Two-sided bounds on the ionization energies of H₂GeS

H₂GeS is planar (yz), with Ge–S in that order along the twofold axis z. It has Ge–H = 1.55 Å, Ge–S = 2.04 Å and ∠HGeS = 124°. Ĥ is the Coulomb Hamiltonian of 10 electrons (40 more are frozen) in 9 orbitals: 12a₁² 5b₂² 13a₁² 5b₁² 6b₂² of Hartree–Fock (RHF) in cc-pVDZ, and the 4 virtual combinations closest to the STO-3G space. Its rounded integrals define a finite-basis problem, not the continuum one. Energies are in eV, with totals counted from E(RHF) = −2474.024 Eh. The Fock levels are 12a₁ −18.93 (50% on Ge), 5b₂ −14.16 (55% on H), 13a₁ −12.29 (60% on S), 5b₁ −9.84 (74% on S), 6b₂ −9.48 (90% on S), 6b₁ 2.69 (74% on Ge), 14a₁ 6.47, 7b₂ 11.49 (58% on Ge) and 15a₁ 12.24 (58% on Ge). Percentages are uncertified weights of orbitals on sets of like atoms and, below, of vectors in excitations i → a of the RHF determinant (only the largest are listed).

ψ is the lowest of 1408 ¹A₁ states (in C₂v). Bound the vertical ionization energies I₁ ≤ I₂ ≤ …, counted within each symmetry, to ²B₂, ²B₁ and ²A₁ states of H₂GeS⁺ in the same orbitals, with trial spaces of up to n + 1 holes and n particles (1h, 2h1p, …) and sharp floors under higher levels. Bounds are rounded outwards. Widths are taken from the printed bounds; other table entries, intermediate steps and diagnostics use unrounded values.

As exceptions, the intervals for I + ε and comparisons between bounds come from the printed numbers. In the tables, the Ritz value θ₁ is an upper bound, and so is rounded up.

A converged Temple bound fixes ψ's energy at −1.7479. Counted from there, Ritz values θ_j are upper bounds on I_j. Let W be the Gram matrix of their residuals, with W₁₁ = σ₁². Let β_m be level m + 1, rounded down after an untimed diagonalization and proved by a Cholesky factorization, so that I_(m+1) ≥ β_m. If θ_m < β_m, the eigenvalues of the m×m matrix θ_j δ_jk − W_jk/√((β_m − θ_j)(β_m − θ_k)) are lower bounds on I₁ to I_m (Lehmann; Temple for m = 1).

²B₂ has 2252 states, beginning with 91% 6b₂ hole, 81% 5b₂ hole, 75% 5b₁ 6b₂ → 6b₁ and 61% 5b₁ 6b₂ → 6b₁, and β₁ = 12.99, β₂ = 14.58 and β₃ = 15.97. The bare 6b₂ hole has θ = 9.484 + 1.748, and 30% of its variance is from 2h1p terms; its largest part is 9.6% 5b₁ 6b₂ → 6b₁. At 3h2p, θ₁ = 9.071, θ₂ = 13.190, W₁₁ = 8.272, W₂₂ = 7.385 and |W₁₂| = 0.4240. Temple gives I₁ ≥ 9.071 − 8.272/(12.99 − 9.071) ≈ 6.96. For m = 2 the diagonal is 9.071 − 8.272/5.509 = 7.57 and 13.190 − 7.385/1.390 = 7.88, and the coupling 0.4240/√(5.509×1.390) = 0.153, so I₁ ≥ 7.50 and I₂ ≥ 7.94.
space | size | ms | θ₁ | σ₁ | I₁ ≥ (m = 1) | I₁ ≥ (m = 2) | I₁ ≥ (m = 3) | I₂ without β₁
1h | 2 | 10 | 11.24 | 8.12 | −26.28 | – | – | ≤ 15.91
2h1p | 31 | 15 | 10.09 | 5.97 | −2.18 | −572 | – | [2.18, 14.51]
3h2p | 215 | 19 | 9.08 | 2.88 | 6.96 | 7.50 | −25.42 | [7.94, 13.19]
4h3p | 744 | 80 | 8.92 | 1.34 | 8.47 | 8.59 | 8.64 | [11.54, 13.06]
5h4p | 1508 | 620 | 8.892 | 0.554 | 8.816 | 8.837 | 8.847 | [12.921, 12.999]
6h5p | 2037 | 1800 | 8.8874 | 0.135 | 8.8828 | 8.8841 | 8.8847 | [12.980, 12.997]
At 6h5p, m = 3 is 1.7 times as tight as Temple. At 3h2p, m = 3 is 16 times looser than Temple.

²B₁ has 2168 states, beginning with 92% 5b₁ hole, 63% 6b₂² → 6b₁, 90% 5b₂ 6b₂ → 6b₁ and 68% 5b₁² → 6b₁, and β₁ = 14.78, β₂ = 16.38 and β₃ = 16.65. The bare 5b₁ hole has θ = 9.842 + 1.748, and 20% of its variance is from 2h1p terms; its largest part is 10% 12a₁ 5b₂ 5b₁ → 14a₁ 7b₂. At 2h1p, Temple gives I₁ ≥ 10.894 − 5.859²/(14.78 − 10.894) > 2.05.
space | size | ms | θ₁ | σ₁ | I₁ ≥ (m = 1) | I₁ ≥ (m = 2) | I₁ ≥ (m = 3)
1h | 1 | 7 | 11.59 | 7.06 | −4.03 | – | –
2h1p | 22 | 17 | 10.90 | 5.86 | 2.05 | – | –
3h2p | 190 | 20 | 9.88 | 2.24 | 8.84 | −13.24 | –
4h3p | 711 | 80 | 9.79 | 1.18 | 9.51 | 9.57 | −1.33
5h4p | 1457 | 630 | 9.768 | 0.350 | 9.743 | 9.749 | 9.750
6h5p | 1978 | 1700 | 9.7664 | 0.0988 | 9.7643 | 9.7648 | 9.7648
At 5h4p, m = 3 is 1.4 times as tight as Temple. At 4h3p, m = 3 is 40 times looser than Temple.

²A₁ has 2256 states, beginning with 91% 13a₁ hole, 26% 12a₁ hole, 63% 13a₁ 5b₁ → 6b₁ and 30% 12a₁ hole, and β₁ = 16.80, β₂ = 17.09 and β₃ = 17.61. The bare 13a₁ hole has θ = 12.291 + 1.748, and 30% of its variance is from 2h1p terms; its largest part is 9.6% 12a₁ 5b₂ 13a₁ → 14a₁ 7b₂. At 2h1p, Temple gives I₁ ≥ 13.118 − 5.679²/(16.80 − 13.118) ≈ 4.35.
space | size | ms | θ₁ | σ₁ | I₁ ≥ (m = 1) | I₁ ≥ (m = 2) | I₁ ≥ (m = 3) | I₂ without β₁
1h | 2 | 10 | 14.04 | 7.35 | −5.51 | – | – | ≤ 20.68
2h1p | 32 | 14 | 13.12 | 5.68 | 4.35 | – | – | ≤ 18.59
3h2p | 214 | 18 | 12.12 | 2.46 | 10.82 | – | – | ≤ 17.35
4h3p | 748 | 79 | 12.01 | 1.31 | 11.64 | −2.31 | 7.92 | [11.76, 16.89]
5h4p | 1508 | 510 | 11.975 | 0.442 | 11.934 | 11.936 | 11.939 | [16.03, 16.82]
6h5p | 2042 | 1700 | 11.9721 | 0.137 | 11.9681 | 11.9683 | 11.9687 | [16.707, 16.806]
At 4h3p, m = 2 is 39 times looser than Temple.

The best bounds, including those from β, compare with Koopmans' theorem (ε is the Fock level, as rounded) as follows, for the distinct tabulated levels enclosed to within 2 eV:
state | largest part | I | width/I | Koopmans' −ε | I + ε
1 ²B₂ | 91% 6b₂ hole | [8.8847, 8.8874] | 0.030% | 9.48 | [−0.5953, −0.5926]
1 ²B₁ | 92% 5b₁ hole | [9.7648, 9.7664] | 0.016% | 9.84 | [−0.0752, −0.0736]
1 ²A₁ | 91% 13a₁ hole | [11.9687, 11.9721] | 0.028% | 12.29 | [−0.3213, −0.3179]
2 ²B₂ | 81% 5b₂ hole | [12.99, 12.997] | 0.054% | 14.16 | [−1.170, −1.163]
2 ²A₁ | 26% 12a₁ hole | [16.80, 16.806] | 0.036% | – | –